Delsarte–Yudin and Cohn–Woo three-point bounds for 14 particles on the sphere S⁷ with the Yukawa repulsion exp(−3r)/r

N = 14 classical particles lie on the unit sphere in ℝ⁸, and r is the chord between two. The energy E sums exp(−3r)/r over all 91 pairs, and E₀ is its minimum.

Bounds are rounded outwards (lower ones down, upper ones up). The percentages that pairs and triples leave or close come from the printed bounds.

Write exp(−3r)/r as f(t), with t = x·y = 1 − r²/2. The zonal polynomials of S⁷ are P₁ = t, P₂ = (8t² − 1)/7, P₃ = (10t³ − 3t)/7, P₄ = (40t⁴ − 20t² + 1)/21, … By the addition theorem, each structure factor S_k = 1 + (1/7) Σ_pairs P_k(t) is a sum of squares. For h = Σ c_k P_k,
E = 98 c₀ − 7 h(1) + Σ_pairs (f − h) + 7 Σ_(k≥1) c_k S_k,
so E₀ ≥ 98 c₀ − 7 h(1) if h ≤ f and c₁, c₂, … ≥ 0.

Where should h touch f? The uniform moments are ⟨t^j⟩ = 0, 1/8, 0, … If S₁ to S_m vanished, a particle's 13 partners would have Σ t^j = 14⟨t^j⟩ − 1 = −1, 3/4, −1, … up to j = m. Rule m, the Gauss or Radau quadrature for these sums, puts w partners at each root t of a polynomial. As f's derivatives are nonnegative, its Hermite interpolant there is an h ≤ f. Each has c_k ≥ 0, and proves E₀ ≥ 7 Σ w f. The last column is the rule's own 1 + Σ w P_(m+1)(t), which no real configuration can make negative. All entries are calculated from the unrounded t and w.
m | polynomial | t (w) | f(t) | lower bound | S_(m+1)
1 | 13t + 1 | −1/13 (13) | 0.008342 | 0.7591 | −0.77
2 | (t + 1)(48t + 1) | −1 (0.74), −0.021 (12.26) | 0.001239, 0.009624 | 0.8320 | 0.36
At m = 3, 20t² + 28t + 1 has a root outside (−1, 1). Rule 2 has S₄ = 2.3, S₅ = 0.19, S₆ = 1.5, S₇ = 0.29, S₈ = 1.9, and nothing negative up to k = 14, so by duality those degrees add nothing.

For an explicit h of degree 2, round the nodes to −1, 0, 0 (doubled where h is tangent). Calculated unrounded and shown to 6 decimals, f's divided differences are
order 0: 0.001239, 0.010161, 0.010161
order 1: 0.008921, 0.026635
order 2: 0.017713
h = 0.001239 + 0.008921(t + 1) + 0.017713(t + 1)t
= 0.010161 + 0.026635t + 0.017713t²
= 0.012375 + 0.026635 P₁ + 0.015499 P₂.
Here f − h = (t + 1)t² f⁽³⁾(ξ)/6 ≥ 0, h(1) = 0.054509 and E₀ ≥ 0.831.

Could real particles follow rule 2? Call its shells A, B. The polynomials ℓ_a = Σ ℓ_ak P_k that are 1 on shell a and 0 on the others are −0.0213 − 1.0213 P₁, 1.0213 + 1.0213 P₁. Sums of their products would be uniform averages, so a pair in shell c, at t, would carry 14 Σ ℓ_ak ℓ_bk P_k(t)/n_k − ℓ_a(1)δ_bc − ℓ_b(1)δ_ac triangles with the other sides a and b, where n_k = 1, 8 counts harmonics. The table uses the unrounded t and ℓ.
ab on c | Gram determinant | count
AA on A | −4 | 0.266
AB on A | −1.042 | −0.522
BB on A | −0.002 | 12.777
AA on B | −1.042 | −0.032
AB on B | −0.002 | 0.776
BB on B | 0.999 | 10.479
The count is negative for AB on A and AA on B. The count is positive, although a negative determinant forbids the triangle, for AA on A, BB on A and AB on B.

For three distinct particles x, y, z let u = x·y, v = x·z, p = y·z − uv and q = (1 − u²)(1 − v²). The zonal polynomials of the azimuths about x become Q₀ = 1, Q₁ = p, Q₂ = (7p² − q)/6, Q₃ = (3p³ − pq)/2, Q₄ = (33p⁴ − 18p²q + q²)/16, Q₅ = (143p⁵ − 110p³q + 15pq²)/48, … Averaged over triples, M_k[i, j] = 12⟨u^i v^j Q_k⟩ + ⟨u^(i+j) (1 − u²)^k⟩ is positive semidefinite, by the same addition theorem, and the Gram determinant requires q ≥ p². A semidefinite program adds this up to total degree D, and interval arithmetic verifies its bound.
D | moments | nearest shells t (w) with w > 0.06, uncertified | lower bound | seconds
4 | 10 | −1 (0.7), −0.23 (0.5), −0.01 (11.8) | 0.8357 | 0.05
6 | 22 | −0.96 (0.8), −0.08 (2.7), −3×10⁻⁵ (9.5) | 0.83906 | 0.2
8 | 40 | −1 (0.1), −0.96 (0.7), −0.48 (0.3), −0.01 (11.9) | 0.84249 | 0.2
10 | 66 | −1 (0.6), −0.92 (0.2), −0.24 (1.1), 0 (11.1) | 0.84328 | 0.6
12 | 101 | −1 (0.5), −0.92 (0.2), −0.24 (1), −0.04 (0.9), 0.002 (10.3) | no gain | 1.6
14 | 146 | −1 (0.6), −0.91 (0.2), −0.23 (1.1), −0.0003 (11.1) | no gain | 2.5

The best of 1000 numerical descents has, numerically, 2 kinds of site (10 + 4). Its pairs lie at t = −1 (×5), −1/3 (×6), 0 (×80), where f = 0.001239, 0.004565, 0.01016. Its verified energy gives 0.84328 ≤ E₀ ≤ 0.84646. Pairs alone leave 1.7% of the upper bound. Triples close 25.6% of that at D = 4, 48.8% at D = 6, 72.5% at D = 8, 78.0% at D = 10, 78.0% at D = 12 and 78.0% at D = 14, leaving 0.38%.

At D = 6 the gain over pairs (uncertified) falls to 19% without M₁ and 32% without M₂. It stays above 95% without any one of q ≥ p², M₀ and M₃. At D = 14, S₁ to S₄ are 0.0025, 0.038, 0.40, 2.2 in the relaxed optimum and 0, 0.068, 0.36, 2.2 in the trial. On the trial, the certificate's slack comes from M₂ (99%) and smaller terms (1%). No pair's slack can exceed the gap, so interval bounds on it show that a ground state has every r ≥ 0.64.